The 5dσ level of PN²¹⁺ at R = 2.5 bohr

An electron in ℝ³ has H = −½Δ − 15/r_A − 7/r_B in atomic units, with A and B fixed 2.5 apart. In ξ = (r_A+r_B)/2.5 and η = (r_B−r_A)/2.5, 5dσ has axial angular momentum m = 0, 2 nodes in ξ and 2 nodes in η. We enclose the 5dσ eigenvalue E.

Bounds are rounded outwards (lower ones down, upper ones up). Gaps and percentages come from the printed numbers, unless stated otherwise.

At R = 0 the level is the 5d state of charge 22, at −242/25. 3sσ, 4pσ and 5dσ never cross, so at large R they end at −25/2 (n = 3 on A), −225/32 (n = 4 on A) and −9/2 (n = 5 on A), 5dσ with parabolic numbers n₁ = 2, n₂ = 2.

With E = −(8/25)p², 2r_Ar_B(H−E) splits into
X = −∂(ξ²−1)∂ + p²(ξ²−1) − 55ξ on ξ > 1 and Y = −∂(1−η²)∂ + p²(1−η²) − 20η on |η| < 1.
Let α be X's third eigenvalue, and β Y's third. Both grow with p, and they cancel at the p of 5dσ. So any p and λ with α ≥ λ ≥ −β prove E ≥ −(8/25)p², and the reverse inequalities prove the reverse.

For a lower bound take p = 4.77 and λ = −23.2, and put ν = 55/2p = 2750/477 and x = 9.54(ξ−1). Expand in Laguerre functions, f = e^(−x/2) Σ cₖLₖ(x). X is the diagonal 19.08(k+1/2) − ν(ν−1) − 55, plus D†D with D = x d/dx + x/2 − 2273/477. D†D is a sum of squares that link neighbouring k. Dropping the squares that reach k ≥ 5 can only lower X + 23.2. It leaves a diagonal tail ≥ 45.6 and this form, exact in the proof and rounded here:
−49.73c₀² − 30.65c₁² − 11.57c₂² + 7.508c₃² + 26.59c₄² + (4.765c₀ + c₁)² + (3.765c₁ + 2c₂)² + (2.765c₂ + 3c₃)² + (1.765c₃ + 4c₄)².
Gaussian elimination, here and below on the exact form, gives the pivots −27.0 (c₀), −14.6 (c₁), 3.95 (c₂), 2.20 (c₃), 19.9 (c₄). Each negative one counts an eigenvalue under λ, and with 2 negative pivots, α ≥ −23.2.

On series Σ (2l+1)uₗPₗ(η) of Legendre polynomials, Y − 23.2 has the form Σ [(2l+1)(l²+l−43.2)uₗ² + 20(l+1)(uₗ−uₗ₊₁)² + 22.7529(l+1)(l+2)(uₗ−uₗ₊₂)²/(2l+3)]. Dropping the squares that reach l ≥ 8 leaves a tail ≥ 28.8 and this symmetric 8×8 band matrix:
l | diagonal | to l+1 | to l+2 | pivot
0 | −8.031 | −20 | −15.17 | −8.03
1 | −36.30 | −40 | −27.30 | 13.5
2 | −31.83 | −60 | −39.00 | −3.55
3 | −0.5345 | −80 | −50.56 | 1118
4 | 72.26 | −100 | −62.05 | 147
5 | 198.9 | −120 | −73.51 | 162
6 | 306.5 | −140 | – | 141
7 | 405.5 | – | – | 63.6
With 2 negative pivots, β ≥ 23.2 and E ≥ −(8/25)(4.77)² ≥ −7.29.

For an upper bound keep every square, but set the coefficients with k ≥ 5 or l ≥ 8 to zero, which can only raise α and β. At p = 4.7, λ = −24 and ν = 275/47, X + 24 gives
−49.98c₀² − 31.18c₁² − 12.38c₂² + 6.416c₃² + 25.22c₄² + (4.851c₀ + c₁)² + (3.851c₁ + 2c₂)² + (2.851c₂ + 3c₃)² + (1.851c₃ + 4c₄)² + (0.8511c₄)²,
with pivots −26.5 (c₀), −14.5 (c₁), 3.85 (c₂), −0.178 (c₃), 350 (c₄), so α < −24. Y − 24 gives Σ [(2l+1)(l²+l−44)uₗ² + 20(l+1)(uₗ−uₗ₊₁)² + 22.09(l+1)(l+2)(uₗ−uₗ₊₂)²/(2l+3)]:
l | diagonal | to l+1 | to l+2 | pivot
0 | −9.273 | −20 | −14.73 | −9.27
1 | −39.49 | −40 | −26.51 | 3.64
2 | −37.40 | −60 | −37.87 | −32.7
3 | −8.403 | −80 | −49.09 | 239
4 | 62.11 | −100 | −60.25 | 91.4
5 | 186.5 | −120 | −71.37 | 91.9
6 | 376.7 | −140 | – | −7.26
7 | 644.9 | – | – | 11241
With 3 negative pivots, β < 24 and E < −7.06.

Keeping N Laguerre and L Legendre terms, and tuning p, gives these bounds on E. The spreads are the distances between the two bounds on α, and on β, at the true p.
N | L | α spread | β spread | lower | upper | gap/(−E) | time
0 | 0 | – | – | −19.5 | none | – | 40 ms
4 | 4 | 0.5 | 18 | −10.2 | −6.8 | 48% | 10 ms
4 | 6 | 0.5 | 3 | −7.53 | −7.00 | 7.4% | 9 ms
5 | 8 | 0.003 | 0.7 | −7.234 | −7.134 | 1.4% | 10 ms
5 | 10 | 0.003 | 0.02 | −7.1490 | −7.1465 | 0.035% | 20 ms
6 | 12 | 5×10⁻⁷ | 0.0001 | −7.146859 | −7.146843 | 0.00022% | 9 ms
6 | 14 | 5×10⁻⁷ | 3×10⁻⁷ | −7.14684453 | −7.14684441 | 1.7×10⁻⁶% | 9 ms
The first row, with no squares, solves 10p + 27.5/p − 756.25/p² = 69. With long cuts but one whole group of squares omitted, the bound is −10.8 without p²(1−η²) (51% too low), −10.7 without 20(1−η) (50% too low) and −8.56 without D†D (20% too low).

Uncertified, the eigenfunctions of X and Y for 5dσ have ⟨ξ⟩ = 1.584, ⟨ξ²⟩ = 2.760, ⟨η⟩ = 0.005 and ⟨η²⟩ = 0.330. So ⟨1/r_A⟩ = (4/5)(1.584 + 0.005)/(2.760 − 0.330) = 0.523, ⟨1/r_B⟩ = (4/5)(1.584 − 0.005)/(2.760 − 0.330) = 0.520. Their unrounded values give ⟨−½Δ⟩ = 4.34 and, by the virial theorem, dE/dR = 1.1.

Changing the number of ξ nodes from 2, cuts that reach a gap of 0.01% before rounding give:
level | ξ, η nodes | p | N | L | E
3dσ | 0, 2 | 9.8 | 2 | 12 | [−30.509, −30.505]
4dσ | 1, 2 | 5.9 | 4 | 9 | [−11.309, −11.307]
5dσ | 2, 2 | 4.7 | 5 | 11 | [−7.1473, −7.1466]
6dσ | 3, 2 | 4.0 | 7 | 10 | [−5.2115, −5.2109]
7dσ | 4, 2 | 3.5 | 8 | 10 | [−3.9703, −3.9701]
Written as −484/(2(n−δ)²), their midpoints have the quantum defects δ ≈ 0.184, −0.626, −0.819, −0.815 and −0.807.